32 particles with the Gaussian core exp(−4r²) in a periodic 3D cell

32 identical classical particles lie in a periodic cell of volume 32, which is the primitive cell of a bcc lattice. They and their images interact by v(r) = exp(−4r²). Enclose e₀, the least value of the energy per particle e.

Bounds are rounded outwards (lower ones down, upper ones up). Gaps come from the printed bounds.

The edges are 3.464, 3.464, 3.464, and the wave exp(2πik·x) with indices (n₁ n₂ n₃) has k² = q/8, where q = n₁² + n₂² + n₃² + n₁n₂ + n₁n₃ + n₂n₃. Take Ewald's split v = s + w with s = v and w = 0, as this Gaussian is narrow, and let a hat denote the Fourier transform. Then e = b + ½ Σ s(r) + ½ Σ m ŵ(k). The first sum is over a particle's partners and images, averaged over particles, and the second over k ≠ 0, with m = |Σ exp(2πik·x)|²/1024. The constant is b = [ŵ(0) − w(0)]/2 = 0. Both sums are nonnegative, so e₀ ≥ 0.

A Bravais lattice fits if its reciprocal basis has integer indices with determinant ±32. The best found are:
basis | q | first three r (partners) | ½ Σ s | e, at most
(2 −2 2) (3 1 −1) (2 0 −4) | 8, 10, 12 | 1 (2), 1.118 (4), 1.146 (4) | 0.04374 | 0.0438
(2 −2 −2) (2 2 −2) (2 0 2) | 8, 8, 12 | 1 (2), 1.118 (8), 1.414 (4) | 0.0460 | 0.0460
(2 2 −2) (3 −1 −3) (2 −3 2) | 8, 10, 9 | 1 (2), 1.031 (2), 1.125 (2) | 0.0465 | 0.0465
(2 −2 2) (1 −1 −3) (1 3 −3) | 8, 10, 10 | 1 (4), 1.225 (8), 1.414 (4) | 0.04722 | 0.0473
The best of 304 numerical descents is lower by 0.0023. A particle's nearest partners average 1.5 at 1.00, 6 at 1.12 and 6 at 1.22, and its verified energy gives e₀ ≤ 0.0415.

Following Delsarte and Yudin, move a function g(x) = Σ g_k cos(2πk·x)/32 from the first sum to the second. Both stay nonnegative if g lies below s summed over images and g_k ≥ −ŵ(k), and the bound rises by [g₀ − g(0)]/2. Linear programs find g, and Taylor bounds on boxes prove the inequality. Gaps are relative to the 0.0415 between b and the upper bound. The relaxed (dual) optimum can give an unused wave an impossible m ≤ −0.002, and the first with k² < 5.5 is named.
q up to | waves | lower bound | gap | violated | seconds
2 | 18 | 0.0031 | 93% | m(2 0 −1) = −0.26 | 0.2
5 | 78 | 0.0291 | 30% | m(3 −1 −1) = −0.37 | 0.3
9 | 176 | 0.0361 | 13% | m(4 1 −2) = −0.018 | 0.5
19 | 530 | 0.0378 | 8.9% | m(5 0 −1) = −0.11 | 0.99
29 | 958 | 0.0383 | 7.7% | m(6 0 −1) = −0.012 | 2.7
39 | 1480 | 0.0383 | 7.7% | m(7 1 −4) = −0.044 | 6.4
So 0.0383 ≤ e₀ ≤ 0.0415.

Some waves of the best certificate, with m averaged over those related by symmetry (uncertified; 0 means zero within the solvers' tolerance):
indices | number | q | k | g_k | m, relaxed | m, trial
(1 0 0) | 12 | 1 | 0.354 | 0.172 | 0 | 0
(1 1 −1) | 6 | 2 | 0.500 | 0.108 | 0 | 0
(2 0 −1) | 24 | 3 | 0.612 | 0.0658 | 0 | 0
(2 0 0) | 12 | 4 | 0.707 | 0.0383 | 0 | 0
(2 1 −1) | 24 | 5 | 0.791 | 0.0197 | 0 | 0
(3 −1 −1) | 8 | 6 | 0.866 | 0.00946 | 0 | 0
(3 0 −1) | 48 | 7 | 0.935 | 0.00415 | 0 | 0
(2 2 −2) | 6 | 8 | 1.000 | 7.7×10⁻⁵ | 0 | 0.25
(3 0 0) | 12 | 9 | 1.061 | 0 | 0.072 | 0
(3 1 −2) | 24 | 9 | 1.061 | 0 | 0.047 | 0
(3 1 −1) | 24 | 10 | 1.118 | 0 | 0.25 | 0.25
(4 −1 −1) | 24 | 11 | 1.173 | 0 | 0.072 | 0
(4 0 −2) | 24 | 12 | 1.225 | 0 | 0.12 | 0.25
(3 2 −2) | 24 | 13 | 1.275 | 0 | 0.024 | 0
(4 0 −1) | 48 | 13 | 1.275 | 2.4×10⁻⁷ | 0 | 0
Over all waves, and from unrounded values, the trial's ½ Σ (ŵ + g_k) m is 3% of the gap, and its pairs' s − g is the rest.

The infinite fcc crystal has e = 0.0390. That lies within the enclosure, so no frustration is proved.